Quantum bond vibrations in a C₁₅H₁₁ skeleton with two six-membered rings and one seven-membered ring

In a Su–Schrieffer–Heeger model without Coulomb terms, 15 π electrons in all, each of spin ½, move on 15 carbon atoms, bonded along 1–2–3–4–5–6–1, 3–10–9–8–7–4, 7–15–14–13–12–11–8. The one-electron matrix h has −t on each of the 17 bonds, and each t is the coordinate of its own untruncated oscillator, with the potential (t − 1)²/κ and the quantum ω. In units of an unstrained bond's hopping, κ = 0.6 and ω = 0.1. Enclose the ground energy E, counted from the free oscillators' zero-point energy.

Bounds are rounded outwards (lower ones down, upper ones up), and both terms of a bond's energy are rounded so as to lower it. The tables' gaps come from the printed numbers.

At t = 1, det(x + h) = (x² − 2)(x³ + x² − 2x − 1)(x¹⁰ − x⁹ − 12x⁸ + 11x⁷ + 47x⁶ − 37x⁵ − 71x⁴ + 42x³ + 40x² − 15x − 6). The occupied Hückel levels are −2.428, −1.955, −1.575, −1.414, −1.247, −0.914, −0.703, 0.277, the last singly, which before rounding give −20.197. A Lewis structure that doubles 1–6, 3–10, 4–5, 7–15, 8–9, 11–12, 13–14, at t = 1.6, gives E ≤ −7·2.6 = −18.2.

At any geometry the electrons' energy is at least −tr|X|, with X = h − μ, and tr|X| ≤ tr(A + XA⁻¹X)/2 for every matrix A > 0. That is quadratic in the t's, so H lies above a set of softened harmonic oscillators. For μ = 0 and a diagonal A, each atom adds −A/2. A bond gains −ct², with c the mean of 1/A on its two atoms, and its ground energy is −c/(1 − κc) + (ω/2)(√(1 − κc) − 1).
A = 2.1, as in McClelland's bound, gives E ≥ −15·1.05 − 17(0.6667 + 0.0078) = −27.2165. Better, take A = 2 on the eleven atoms with two bonds and 2.4 on the four atoms with three bonds:
eight bonds of type 2–2: c = 1/2, 1 − κc = 7/10, energy −0.7143 − 0.0082
six bonds of type 2–3: c = 11/24, 1 − κc = 29/40, energy −0.6322 − 0.0075
three bonds of type 3–3: c = 5/12, 1 − κc = 3/4, energy −0.5556 − 0.0067
So E ≥ −(11·2 + 4·2.4)/2 − 8·0.7225 − 6·0.6397 − 3·0.5623 = −27.1051.

From above, relaxing the bonds to t = 1 + κp, with p the bond order, moves the levels to −3.25, −2.67, −2.17, −1.92, −1.69, −1.25, −1.01, 0.34, at an elastic cost of 3.688. From the unrounded levels, that determinant gives E ≤ −23.873, and mixing in states with one phonon and one electron–hole pair gives E ≤ −23.930 (30 ms). The tables give upper minus lower bound relative to the upper bound's gain over Hückel, here 3.733. The choice A = |X|, with μ at the Fermi level, makes the inequality exact at one geometry, but here μ lies on the half-filled level, so |X| is singular. The first two rows are worked above, and the last bound is a separate certificate with a full matrix A.
A | E ≥ | gap
a number | −27.2165 | 88%
by number of bonds | −27.1051 | 85%
optimized (30 ms) | −24.299 | 9.9%

The optimized A leaves frequencies of 0.26 to 0.86 times ω. Against the determinant it loses 0.426, 36% of that in the potential's minimum and 64% in zero-point energy, while the phonon admixture gains 0.057. Uncertified:
bonds | relaxed t | mean t in the lower bound
1–2, 5–6 | 1.44 | 1.43
1–6 | 1.35 | 1.35
2–3 | 1.33 | 1.33
3–4 | 1.32 | 1.32
3–10 | 1.32 | 1.31
4–5 | 1.34 | 1.34
4–7 | 1.29 | 1.29
7–8 | 1.34 | 1.32
7–15 | 1.30 | 1.31
8–9 | 1.34 | 1.33
8–11 | 1.25 | 1.28
9–10 | 1.43 | 1.44
11–12 | 1.46 | 1.42
12–13 | 1.32 | 1.34
13–14 | 1.39 | 1.37
14–15 | 1.40 | 1.40

one change | range of relaxed t | E ≥, optimized A | E ≤ | gap
ω = 0.03 | as above | −24.098 | −23.891 | 5.6%
ω = 0.3 | as above | −24.778 | −24.022 | 20%
ω = 0.5 | as above | −25.192 | −24.098 | 28%
ω = 1 | as above | −26.112 | −24.246 | 46%
κ = 0.1 | 1.05 to 1.07 | −20.927 | −20.820 | 17%
κ = 0.2 | 1.09 to 1.15 | −21.612 | −21.443 | 14%
κ = 0.3 | 1.13 to 1.22 | −22.289 | −22.065 | 12%
κ = 1.2 | 1.44 to 1.98 | −28.319 | −27.661 | 8.8%
κ = 1.5 | 1.53 to 2.26 | −30.344 | −29.534 | 8.7%